Temple–Kato bounds from the top down for a particle on the 3-sphere

(a) A particle on the unit 3-sphere has H = −∇² + V with V = cos²θ − (1/4) cos³θ (ħ²/2m = 1), where θ is the angle from a pole. E₀ < E₁ < … are its levels among functions of θ alone. Starting from a crude lower bound on E₂, enclose E₁ and then E₀.
(b) As in (a), with V = 2 cos²θ − (1/4) cos³θ.
(c) As in (a), with V = 4 cos²θ − (1/4) cos³θ.

Bounds are rounded outwards (lower ones down, upper ones up), and energy variances are rounded up. Gaps and percentages come from the rounded numbers as printed.

(a) Here ∇²ψ = ψ″ + 2ψ′ cot θ, with weight sin²θ. With c = cos θ ∈ [−1, 1], V = c² − c³/4.

Without V, level n is n(n + 2). Since
  V = c² − c³/4 = c²(1 − c/4) ≥ 0
min–max gives E₂ ≥ 8.

Write η for a state's mean energy and σ² for its variance. For χ = c, (H − 4)χ = −c⁴/4 + c³ − c. Averaging over the normalized measure, ⟨cⁿ⁺²⟩/⟨cⁿ⟩ = (n + 1)/(n + 4) and odd moments vanish, so ⟨c²⟩ = 1/4, ⟨c⁴⟩ = 1/8, ⟨c⁶⟩ = 5/64 and ⟨c⁸⟩ = 7/128. Then
  ‖χ‖² = ⟨c²⟩ = 1/4
  (χ, (H − 4)χ) = ⟨−c⁵/4 + c⁴ − c²⟩ = 1/8 − 1/4 = −1/8
  ‖(H − 4)χ‖² = ⟨c⁸/16 − c⁷/2 + c⁶ + c⁵/2 − 2c⁴ + c²⟩ = 7/2048 + 5/64 − 1/4 + 1/4 = 167/2048
so η₁ = 4 + (−1/8)/(1/4) = 7/2 and σ₁² = (167/2048)/(1/4) − (1/2)² = 39/512. As (H − E₁)(H − 8) ≥ 0, E₁ ≥ 7/2 − (39/512)/(8 − 7/2) = 2675/768 > 3.4830.

Now E₁ ≥ 17/5 serves in Temple's inequality for the lowest level. For ψ = 1, Hψ = c² − c³/4. With the same moments,
  (ψ, Hψ) = ⟨−c³/4 + c²⟩ = 1/4
  ‖Hψ‖² = ⟨c⁶/16 − c⁵/2 + c⁴⟩ = 5/1024 + 1/8 = 133/1024
so η = 1/4 and σ² = 133/1024 − (1/4)² = 69/1024. Thus E₀ ≥ 1/4 − (69/1024)/(17/5 − 1/4) = 1229/5376 > 0.2286.

Since E₀ ≤ 1/4, also (H − 1/4)(H − E₁) ≥ 0, and χ gives Kato's E₁ ≤ 7/2 + (39/512)/(7/2 − 1/4) = 451/128 < 3.5235.

So 0.2286 ≤ E₀ ≤ 0.2500, a gap of 8.9% of the zero-point energy. Numerically (uncertified) E₀ ≈ 0.24130. On the same scale the lower bound misses it by 5.3%, and the upper by 3.6%. The interval 3.4830 ≤ E₁ ≤ 3.5235, around the numerical 3.49409, is 1.2% of the numerical spacing.

(b) With c = cos θ ∈ [−1, 1], V = 2c² − c³/4.

Without V, level n is n(n + 2). Since
  V = 2c² − c³/4 = c²(2 − c/4) ≥ 0
min–max gives E₂ ≥ 8.

For χ = c, (H − 4)χ = −c⁴/4 + 2c³ − c. Averaging over the normalized measure, ⟨cⁿ⁺²⟩/⟨cⁿ⟩ = (n + 1)/(n + 4) and odd moments vanish, so ⟨c²⟩ = 1/4, ⟨c⁴⟩ = 1/8, ⟨c⁶⟩ = 5/64 and ⟨c⁸⟩ = 7/128. Then
  ‖χ‖² = ⟨c²⟩ = 1/4
  (χ, (H − 4)χ) = ⟨−c⁵/4 + 2c⁴ − c²⟩ = 1/4 − 1/4 = 0
  ‖(H − 4)χ‖² = ⟨c⁸/16 − c⁷ + 4c⁶ + c⁵/2 − 4c⁴ + c²⟩ = 7/2048 + 5/16 − 1/2 + 1/4 = 135/2048
so η₁ = 4 and σ₁² = (135/2048)/(1/4) = 135/512. As (H − E₁)(H − 8) ≥ 0, E₁ ≥ 4 − (135/512)/(8 − 4) = 8057/2048 > 3.934.

Now E₁ ≥ 19/5 serves in Temple's inequality for the lowest level. For ψ = 1, Hψ = 2c² − c³/4. With the same moments,
  (ψ, Hψ) = ⟨−c³/4 + 2c²⟩ = 1/2
  ‖Hψ‖² = ⟨c⁶/16 − c⁵ + 4c⁴⟩ = 5/1024 + 1/2 = 517/1024
so η = 1/2 and σ² = 517/1024 − (1/2)² = 261/1024. Thus E₀ ≥ 1/2 − (261/1024)/(19/5 − 1/2) = 2381/5632 > 0.422.

Since E₀ ≤ 1/2, also (H − 1/2)(H − E₁) ≥ 0, and χ gives Kato's E₁ ≤ 4 + (135/512)/(4 − 1/2) = 7303/1792 < 4.076.

So 0.422 ≤ E₀ ≤ 0.500, a gap of 17% of the zero-point energy. Numerically (uncertified) E₀ ≈ 0.4697. On the same scale the lower bound misses it by 10%, and the upper by 6.5%. The interval 3.934 ≤ E₁ ≤ 4.076, around the numerical 3.9783, is 4.0% of the numerical spacing.

(c) With c = cos θ ∈ [−1, 1], V = 4c² − c³/4.

Without V, level n is n(n + 2). Since
  V = 4c² − c³/4 = c²(4 − c/4) ≥ 0
min–max gives E₂ ≥ 8.

For χ = c, (H − 5)χ = −c⁴/4 + 4c³ − 2c. Averaging over the normalized measure, ⟨cⁿ⁺²⟩/⟨cⁿ⟩ = (n + 1)/(n + 4) and odd moments vanish, so ⟨c²⟩ = 1/4, ⟨c⁴⟩ = 1/8, ⟨c⁶⟩ = 5/64 and ⟨c⁸⟩ = 7/128. Then
  ‖χ‖² = ⟨c²⟩ = 1/4
  (χ, (H − 5)χ) = ⟨−c⁵/4 + 4c⁴ − 2c²⟩ = 1/2 − 1/2 = 0
  ‖(H − 5)χ‖² = ⟨c⁸/16 − 2c⁷ + 16c⁶ + c⁵ − 16c⁴ + 4c²⟩ = 7/2048 + 5/4 − 2 + 1 = 519/2048
so η₁ = 5 and σ₁² = (519/2048)/(1/4) = 519/512. As (H − E₁)(H − 8) ≥ 0, E₁ ≥ 5 − (519/512)/(8 − 5) = 2387/512 > 4.6621.

Now E₁ ≥ 23/5 serves in Temple's inequality for the lowest level. For ψ = 1 − 2c²/5, (H − 1)ψ = c⁵/10 − 8c⁴/5 − c³/4 + 6c²/5 − 1/5. With ⟨c¹⁰⟩ = 21/512 as well,
  ‖ψ‖² = ⟨4c⁴/25 − 4c²/5 + 1⟩ = 1/50 − 1/5 + 1 = 41/50
  (ψ, (H − 1)ψ) = ⟨−c⁷/25 + 16c⁶/25 + c⁵/5 − 52c⁴/25 − c³/4 + 32c²/25 − 1/5⟩ = 1/20 − 13/50 + 8/25 − 1/5 = −9/100
  ‖(H − 1)ψ‖² = ⟨c¹⁰/100 − 8c⁹/25 + 251c⁸/100 + 26c⁷/25 − 1511c⁶/400 − 16c⁵/25 + 52c⁴/25 + c³/10 − 12c²/25 + 1/25⟩ = 21/51200 + 1757/12800 − 1511/5120 + 13/50 − 3/25 + 1/25 = 231/10240
so η = 1 + (−9/100)/(41/50) = 73/82 and σ² = (231/10240)/(41/50) − (9/82)² < 0.0155. Thus E₀ ≥ 73/82 − 0.0155/(23/5 − 73/82) > 0.8860.

Since E₀ ≤ 73/82, also (H − 73/82)(H − E₁) ≥ 0, and χ gives Kato's E₁ ≤ 5 + (519/512)/(5 − 73/82) < 5.2467.

So 0.8860 ≤ E₀ ≤ 0.8903, a gap of 0.48% of the zero-point energy. Numerically (uncertified) E₀ ≈ 0.88909. On the same scale the lower bound misses it by 0.35%, and the upper by 0.14%. The interval 4.6621 ≤ E₁ ≤ 5.2467, around the numerical 4.91602, is 15% of the numerical spacing.